Exactly solvable pieces for the spin-2 Heisenberg model on a planar tiling (3.4.3.4; 3.4.8.4; 4.8.4.8), J = (1, −1/2, 1)

Spins 2 sit on an infinite planar tiling with the polygons (3.4.3.4; 3.4.8.4; 4.8.4.8) around its vertices. Its 2D cell has ten sites (A1, A2, B1 to B4, C1 to C4), and B3(0,−1) is B3 shifted by (0,−1) cells. Each cell's 20 bonds form three symmetry classes:
class 1, J₁ = 1: A1–B1, A1–B2, A1–B3(0,−1), A1–B4(0,−1), A2–B1, A2–B2(1,0), A2–B3, A2–B4(1,0) (making a connected net)
class 2, J₂ = −1/2: B1–C1, B1–C3, B2–C3, B2–C4, B3–C1, B3–C2, B4–C2, B4–C4 (making octagons)
class 3, J₃ = 1: C1–C2, C1–C3, C2–C4, C3–C4 (making squares)
H = Σ J Sᵢ·Sⱼ counts each bond once, with ħ = 1. Bound the ground-state energy per site, e.

Decimal bounds are rounded outwards (lower ones down, upper ones up). Gaps and percentages come from the printed numbers.

Let cₖ be the mean of ⟨S·S⟩ over class k. The classes have 4/5, 4/5 and 2/5 bonds per site, so e = (4/5)c₁ − (2/5)c₂ + (2/5)c₃. An operator inequality on a small piece, averaged over its symmetry copies, constrains c₁, c₂ and c₃ in any state. Minimizing e under such constraints gives a lower bound. A piece's sites are numbered as listed, and a sum of spins shares its letter with its quantum number.

Single bonds allow −6 ≤ c₁, c₂, c₃ ≤ 4, so e ≥ −44/5, with the optimum c = (−6, 4, −6).

Stars.
(a) On the two-arm star {C1, C2, C3}, K = S₂+S₃ and T = S₁+K give S₁·K = (1/2)T(T+1) − (1/2)K(K+1) − 3, with minimum −10 at (K, T) = (4, 2) (next −8 at (3, 1), then −7 at (4, 3)). Its two bonds of class 3 give 2c₃ ≥ −10, which the last optimum's −12 violates.
(b) On the four-arm star {A1, B1, B2, B3(0,−1), B4(0,−1)}, K = S₂+S₃+S₄+S₅ and T = S₁+K give S₁·K = (1/2)T(T+1) − (1/2)K(K+1) − 3, with minimum −18 at (K, T) = (8, 6) (next −16 at (7, 5), then −14 at (6, 4)). Its four bonds of class 1 give 4c₁ ≥ −18, which the last optimum's −24 violates.
By c₂ ≤ 4, (a) and (b), e = (2/5)(−c₂) + (1/5)(2c₃) + (1/5)(4c₁) ≥ −8/5 − 2 − 18/5 = −36/5, now at c = (−9/2, 4, −5).

Simplices gain nothing, as c = (−9/2, 4, −5) still satisfies the one inequality kept for these pieces: 2c₂ + c₃ ≥ −9, from equal weights on the triangle {B3, C1, C2}.

Complete multipartite pieces.
(c) On the square {C1, C4, C2, C3} (opposite corners first), K = S₁+S₂, L = S₃+S₄ and T = K+L give K·L = (1/2)T(T+1) − (1/2)L(L+1) − (1/2)K(K+1), with minimum −20 at (K, L, T) = (4, 4, 0) (next −19 at (4, 4, 1)). Its four bonds of class 3 give 4c₃ ≥ −20, which the last optimum's −20 just meets.
They gain nothing, as c = (−9/2, 4, −5) still satisfies both inequalities kept for these pieces. The other is 2c₁ + 2c₂ ≥ −20, from equal weights on the square {A1, C3, B1, B2} (opposite corners first).

Pieces with weighted inner bonds.
(d) On the triangle {B1, C1, C3}, K = S₂+S₃ and T = S₁+K give −S₁·K + S₂·S₃ = −(1/2)T(T+1) + K(K+1) − 3, with minimum −7 at (K, T) = (1, 3) and (2, 4) (next −6 at (0, 2) and (3, 5), then −4 at (1, 2) and (4, 6)). Its bonds 1–2, 1–3 (class 2) and 2–3 (class 3), counted with their weights, give −2c₂ + c₃ ≥ −7, which the last optimum's −13 violates.
By (a), (b) and (d), e = (1/10)(2c₃) + (1/5)(4c₁) + (1/5)(−2c₂ + c₃) ≥ −1 − 18/5 − 7/5 = −6, now at c = (−9/2, 1, −5).

Trial states give upper bounds.
Point the spins in a plane, with A1 at 0°, A2 at 0°, B1 at 180°, B2 at 180°, B3 at 180°, B4 at 180°, C1 at 90°, C2 at 240°, C3 at 240°, C4 at 90° in every cell. Then c₁ = 4cos 180°, c₂ = 2cos 60° + 2cos 90° and c₃ = 4cos 150°, so e ≤ −4.9856.
Put B1, B2, B3, B4, C2 and C3 down and A1, A2, C1 and C4 up in every cell. Then 8 of 8, 4 of 8 and 4 of 4 bonds are antiparallel, so c = (−4, 0, −4) and e ≤ −24/5 = −4.8.
On each antiparallel bond of class 1 or 3, with i up and j down, now apply exp(−2iθ SˣᵢSʸⱼ), and write s = sin θ, u = cos θ. These gates commute, and a partner of spin S shortens a site's mean spin by u^(2S). Summing 2S over a site's partners gives m = 16 (A1, A2) and 8 (B1, B2, B3, B4, C1, C2, C3, C4). With g = uᵐ⁻¹, a gated bond's ⟨S·S⟩ is multiplied by gᵢgⱼ + s(gᵢ + gⱼ), and any other's by u^(2S) for each partner that its ends don't share:
  c₁ = −4u²² − 4su⁷ − 4su¹⁵
  c₂ = 0
  c₃ = −4u¹⁴ − 8su⁷
At s = 0.1, c ≈ (−4.3385, 0, −4.5006) and e ≤ −5.2710.
Or isolate the three-arm star {A1, B1, B2, B4(0,−1)}, the bond {A2, B3} and the square {C1, C4, C2, C3}, repeated in every cell. Rotation-averaged ground states make all other bonds vanish. On {A1, B1, B2, B4(0,−1)}, K = S₂+S₃+S₄ and T = S₁+K give S₁·K = (1/2)T(T+1) − (1/2)K(K+1) − 3, with minimum −14 at (K, T) = (6, 4). On {C1, C4, C2, C3}, the levels are those of (c). So e ≤ (−14 − 6 − 20)/10 = −4.

Each row keeps the pieces above it, except in the last column. Gaps run from the exact fractions above to the −5.2710 of the gated state, relative to its magnitude.
pieces added | inequalities kept for these pieces (the strongest for each left side) | e ≥ | gap | e ≥ from these and single bonds
single bonds | 6 | −8.8000 | 67% | −8.8000
stars | 9 | −7.2000 | 37% | −7.2000
simplices | 1 | −7.2000 | 37% | −8.8000
complete multipartite pieces | 2 | −7.2000 | 37% | −8.4000
pieces with weighted inner bonds | 42 | −6.0000 | 14% | −7.2000
The last column also rests on:
  −2c₂ + 2c₃ ≥ −12, from weights 2 (2–3) and −1 (1–2, 1–3) on the triangle {B1, C1, C3}
  for complete multipartite pieces, e = (4/5)c₁ + (2/5)(−c₂) + (1/10)(4c₃) ≥ −24/5 − 8/5 − 2 = −42/5
  for pieces with weighted inner bonds, e = (4/5)c₁ + (1/5)(−2c₂ + 2c₃) ≥ −24/5 − 12/5 = −36/5
Of the inequalities kept in all rows together, 47 aren't printed above, as no bound in the table needs them.

So −6.0000 ≤ e ≤ −5.2710. The gated state leaves slack 0.9988 in (a), 0.6460 in (b) and 2.4994 in (d). Multiplied by 1/10, 1/5 and 1/5, that is 13.7%, 17.7% and 68.6% of the gap of 0.7290. With e ≤ −5.2710, single bonds and the lettered inequalities force −4.500 ≤ c₁ ≤ −3.588; −0.823 ≤ c₂ ≤ 2.823; −5.000 ≤ c₃ ≤ −1.355.

Varying J₃ alone also uses:
  −4c₂ + c₃ ≥ −12, from weights 1 (2–3) and −2 (1–2, 1–3) on the triangle {B1, C1, C3}
  −6c₂ + 2c₃ ≥ −18, from weights 2 (2–3) and −3 (1–2, 1–3) on the triangle {B1, C1, C3}
The bound is then a broken line:
J₃ | optimal c | e ≥
0 to 1/4 | (−9/2, 4, 4) | −26/5 + (8/5)J₃
1/4 to 1/3 | (−9/2, 3, 0) | −24/5
1/3 to 1/2 | (−9/2, 2, −3) | −22/5 − (6/5)J₃
1/2 to 2 | (−9/2, 1, −5) | −4 − 2J₃